Critical couplings of the screened Coulomb potential of a 1s cloud, from Birman–Schwinger traces

In the continuum in three dimensions, H = −∇² − g v(r) (ħ = 1, mass ½), with v(r) = (1 + 1/r)e^(−2r). Bound states with ℓ = 0 appear at couplings g₁ < g₂ < …. Bound the first two from the sums Tₙ = Σⱼ gⱼ⁻ⁿ, then repeat for ℓ = 1 and for ℓ = 2.

Bounds are rounded outwards (lower ones down, upper ones up). Percentages come from the printed numbers.

At zero energy the radial function is f, with f″ + 2f′/r = −g v f and f(0) = 1. It decays when the Jost function D(g) = f(∞) vanishes. Expanding f = Σ(−g)ⁿfₙ gives f₀ = 1 and fₙ₊₁(r) = ∫₀^r s v(s) [1 − s/r] fₙ(s) ds, and these nested integrals were enclosed with piecewise Taylor polynomials in 0.4 s. With D = Σ(−g)ⁿdₙ:

d₁ = ∫ r v dr = 3/4 = 0.75
d₂ ≈ 0.1690514, d₃ ≈ 0.01816522, d₄ ≈ 0.001139420, d₅ ≈ 0.00004680265, d₆ ≈ 1.356026×10⁻⁶

Decimals are shown rounded, and later steps use unrounded values. D is the determinant Π(1 − g/gⱼ) of a positive kernel, so T₁ = d₁, T₂ = d₁T₁ − 2d₂, and so on by Newton's identities:

T₂ ≈ 0.5625000 − 0.3381028 ≈ 0.2243972
T₃ ≈ 0.16829789 − 0.12678856 + 0.05449565 ≈ 0.09600498
T₄ ≈ 0.072003733 − 0.037934660 + 0.013623912 − 0.004557680 ≈ 0.04313531
T₅ ≈ 0.01957737, T₆ ≈ 0.008906181

Positivity means Tₙ^(−1/n) < g₁ < Tₙ₋₁/Tₙ. By Bonferroni's inequalities, the first zero of D cut off at order n is a lower bound for odd n and an upper one for even n. A validated node count gives 2.1965244 < g₁ < 2.1965245, and brackets give each printed bound's relative error, from the middle of that interval.

n | Tₙ^(−1/n) | Tₙ₋₁/Tₙ | zero at order n
1 | 1.33 (39%) | none | 1.33 (39%)
2 | 2.111 (3.9%) | 3.35 (53%) | none
3 | 2.183 (0.62%) | 2.34 (6.5%) | 2.108 (4.0%)
4 | 2.1942 (0.11%) | 2.226 (1.3%) | 2.207 (0.48%)
5 | 2.19608 (0.020%) | 2.2034 (0.31%) | 2.19588 (0.029%)
6 | 2.196433 (0.0042%) | 2.1982 (0.076%) | 2.196556 (0.0014%)

Four traces also define a 2×2 Ritz problem, (T₁ − gT₂)(T₃ − gT₄) = (T₂ − gT₃)², or g² − 23.36990g + 46.81152 = 0. Its roots G₁ ≈ 2.21254 and G₂ ≈ 21.157 give g₁ ≤ 2.213, 1.8 times closer than T₃/T₄, and g₂ ≤ 21.2. Taking G₂⁻⁴ ≈ 4.99×10⁻⁶ out of T₄ raises that trace's bound from 2.194278 to g₁ ≥ 2.194342, which removes 2.8% of its error. Taking G₁⁻² ≈ 0.204276 out of T₂ gives g₂ ≥ 7.04, which is 20% below the node count's g₂ ≈ 8.7748.

For ℓ = 1, the kernel is [1 − (s/r)³]/3:
d₁ = ∫ r v dr/3 = 1/4 = 0.25
d₂ ≈ 0.02604167, d₃ ≈ 0.001544871, d₄ ≈ 0.00005986905
T₂ ≈ 0.06250000 − 0.05208333 ≈ 0.01041667
T₃ ≈ 0.0026041667 − 0.0065104167 + 0.0046346122 ≈ 0.0007283622
T₄ ≈ 0.00018209056 − 0.00027126736 + 0.00038621769 − 0.00023947621 ≈ 0.00005756468
Then g² − 98.43769g + 1064.570 = 0, so 11.48 ≤ g₁ ≤ 12.37 and, from T₃, 17.1 ≤ g₂ ≤ 86.1.

For ℓ = 2, the kernel is [1 − (s/r)⁵]/5:
d₁ = ∫ r v dr/5 = 3/20 = 0.15
d₂ ≈ 0.01008777, d₃ ≈ 0.0004090385, d₄ ≈ 0.00001133592
T₂ ≈ 0.022500000 − 0.020175539 ≈ 0.002324461
T₃ ≈ 0.00034866917 − 0.00151316542 + 0.00122711554 ≈ 0.00006261929
T₄ ≈ 9.3928935×10⁻⁶ − 0.0000234486278 + 0.0000613557770 − 0.0000453436690 ≈ 1.956374×10⁻⁶
Then g² − 236.1339g + 6369.989 = 0, so 26.7 ≤ g₁ ≤ 31.1 and, from T₄, 32.6 ≤ g₂ ≤ 206.

In these two cases node counts give g₁ ≈ 11.676 and 27.939, and g₂ ≈ 23.555 and 45.068, so g₂/g₁ goes from 3.99 to 2.02 and 1.61. Bargmann's 1/T₁ now falls short of g₁ by 66% and 76%, and T₂^(−1/2) by 16% and 26%. Since 21.2 < 26.7, the second ℓ = 0 level binds before the first ℓ = 2 level.